Building a superpotential for a Gaussian shell, one function at a time

In the continuum in three dimensions, H = −∇² + V(r) (ħ = 1, mass ½), with V(r) = −10e^(−(r − 1)²). Bound the lowest level E with ℓ = 0 and with ℓ = 1 by factorizing H. Errors are relative to the binding energy.

Bounds are rounded outwards (lower ones down, upper ones up). Errors come from the printed numbers, unless stated otherwise.

For ℓ = 0 and any φ(r), let A = d/dr − 1/r + φ. On reduced radial functions H = A†A + L, where L = V + φ′ + 2φ/r − φ², so E ≥ inf L (Barta), as A†A ≥ 0. If the solution of Au = 0 has a finite norm and energy, it gives the upper bound ⟨L⟩. Maximizing inf L is a convex problem. Of 27 candidate terms, each step adds the one that does best and can be rounded and proved in interval arithmetic, with near ties going to the shorter formula. A few of the others, picked by rank, are compared with it, using unrounded and uncertified optima. The tables give each step's bounds, L at a few radii, and the time to round and prove the lower bound. Errors are measured from the middle of the node count's interval.

1. Alone, r/(25 + r²) leaves an error of 19%. Using r e^(−0.04r²) instead would make it about the same, and using r e^(−0.2r) instead would make it 1.1 times as large. With φ = 29r/(25 + r²), L = 87/(25 + r²) − 899r²/(25 + r²)² − 10e^(−(r − 1)²) ≥ −8.19, tightest at r ≈ 1.2. Here u = r (25 + r²)^(−29/2).
2. Adding r e^(−2r) removes 36% of the error. That gain would be 95% as large with r/(0.25 + r²), under 1% with 1/√r and under 1% with a constant. With φ = 29.6r/(25 + r²) − 2.5r e^(−2r), L = 88.8/(25 + r²) − 935.36r²/(25 + r²)² − 7.5e^(−2r) + 5r e^(−2r) + 148r²e^(−2r)/(25 + r²) − 6.25r²e^(−4r) − 10e^(−(r − 1)²) ≥ −7.72, tightest at r ≈ 1.1 and 5.5. Here u = r (25 + r²)^(−14.8) exp(−0.625e^(−2r) − 1.25r e^(−2r)).
3. Adding 1/(2 + r) removes 60% of the error. That gain would be about as large with r/√(0.04 + r²), 25% with r/(0.04 + r²) and 20% with r e^(−5r). With φ = 20r/(25 + r²) − 14r e^(−2r) + 5.96/(2 + r), L = 11.92/(r(2 + r)) + 60/(25 + r²) − 41.4816/(2 + r)² − 238.4r/((2 + r)(25 + r²)) − 440r²/(25 + r²)² − 42e^(−2r) + 28r e^(−2r) + 166.88r e^(−2r)/(2 + r) + 560r²e^(−2r)/(25 + r²) − 196r²e^(−4r) − 10e^(−(r − 1)²) ≥ −7.23, tightest at r ≈ 0.46, 1.2 and 4.4.
4. Adding r/(0.25 + r²) removes 51% of the error. That gain would be 29% as large with e^(−5r). With φ = 17r/(25 + r²) − 27r e^(−2r) + 1/(2 + r) + 4.4r/(0.25 + r²), φ′ = −17(5 + r)(r − 5)/(25 + r²)² + (54r − 27)e^(−2r) − 1/(2 + r)² − 17.6(1 + 2r)(2r − 1)/(1 + 4r²)² and L ≥ −7.06, tightest at r ≈ 0.72 and 1.3.

A validated node count gives −6.89757 < E < −6.89756.
step | lower | error | upper | error | L(0.2) | L(0.69) | L(1.1) | L(1.5) | L(2) | time
1 | −8.19 | 19% | −6.72 | 2.6% | −1.86 | −6.33 | −8.16 | −7.32 | −4.95 | 20 ms
2 | −7.72 | 12% | −6.78 | 1.7% | −6.10 | −6.80 | −7.72 | −6.79 | −4.65 | 0.1 s
3 | −7.23 | 4.8% | −6.855 | 0.62% | −2.40 | −6.97 | −7.16 | −7.01 | −5.98 | 0.1 s
4 | −7.06 | 2.4% | −6.8906 | 0.10% | −4.62 | −7.05 | −7.00 | −7.01 | −6.51 | 0.2 s

Refitting without one term multiplies the final unrounded error by 2.5 (r/(25 + r²)), 4.3 (r e^(−2r)), 5.4 (1/(2 + r)) and 2.1 (r/(0.25 + r²)). At step 4 the dual optimum (uncertified), the lowest-energy distribution that these terms can't rule out, puts probabilities 0.0003, 0.4977, 0.4509 and 0.0511 at r ≈ 0.0815, 0.726, 1.34 and 3.75. Its ⟨r⟩ ≈ 1.16 and ⟨V⟩ ≈ −8.64 compare with the true 1.11 and −8.61.

For ℓ = 1, L = V + φ′ + 4φ/r − φ².

1. Alone, r e^(−0.04r²) leaves an error of 19%. Using r e^(−0.2r) instead would make it 1.3 times as large, and using r/(25 + r²) instead would make it 1.4 times as large. With φ = 1.37r e^(−0.04r²), L = 6.85e^(−0.04r²) − 0.1096r²e^(−0.04r²) − 1.8769r²e^(−0.08r²) − 10e^(−(r − 1)²) ≥ −5.71, tightest at r ≈ 1.2 and 4.1.
2. Adding r e^(−r²) removes 19% of the error. That gain would be 82% as large with r e^(−0.2r). With φ = 1.35r e^(−0.04r²) − 0.8r e^(−r²), L = 6.75e^(−0.04r²) − 0.108r²e^(−0.04r²) − 1.8225r²e^(−0.08r²) − 10e^(−(r − 1)²) − 4e^(−r²) + 1.6r²e^(−r²) + 2.16r²e^(−1.04r²) − 0.64r²e^(−2r²) ≥ −5.54, tightest at r ≈ 1.1 and 4.1.
3. Adding r e^(−0.5r) removes 87% of the error. That gain would be 99% as large with r/(1 + r²). With φ = 0.8r e^(−0.04r²) − 2.13r e^(−r²) + 1.79r e^(−0.5r), φ′ = (0.8 − 0.064r²)e^(−0.04r²) + 2.13(2r² − 1)e^(−r²) + 0.895(2 − r)e^(−0.5r) and L ≥ −4.907, tightest at r ≈ 0.69, 1.4 and 3.6.

A validated node count gives −4.8093 < E < −4.8092.
step | lower | error | upper | error | L(0.4) | L(0.91) | L(1.3) | L(1.7) | L(3) | time
1 | −5.71 | 19% | u ∉ L² | – | −0.48 | −4.83 | −5.68 | −4.61 | −4.31 | 30 ms
2 | −5.54 | 15% | u ∉ L² | – | −3.55 | −5.40 | −5.34 | −4.23 | −4.13 | 70 ms
3 | −4.907 | 2.0% | u ∉ L² | – | −4.504 | −4.845 | −4.882 | −4.801 | −4.640 | 0.1 s

At step 2 the dual optimum (uncertified), the lowest-energy distribution that these terms can't rule out, puts probabilities 0.82 and 0.18 at r ≈ 1.1 and 4.1. Its ⟨r⟩ ≈ 1.64 and ⟨V⟩ ≈ −8.12 compare with the true 1.33 and −8.08.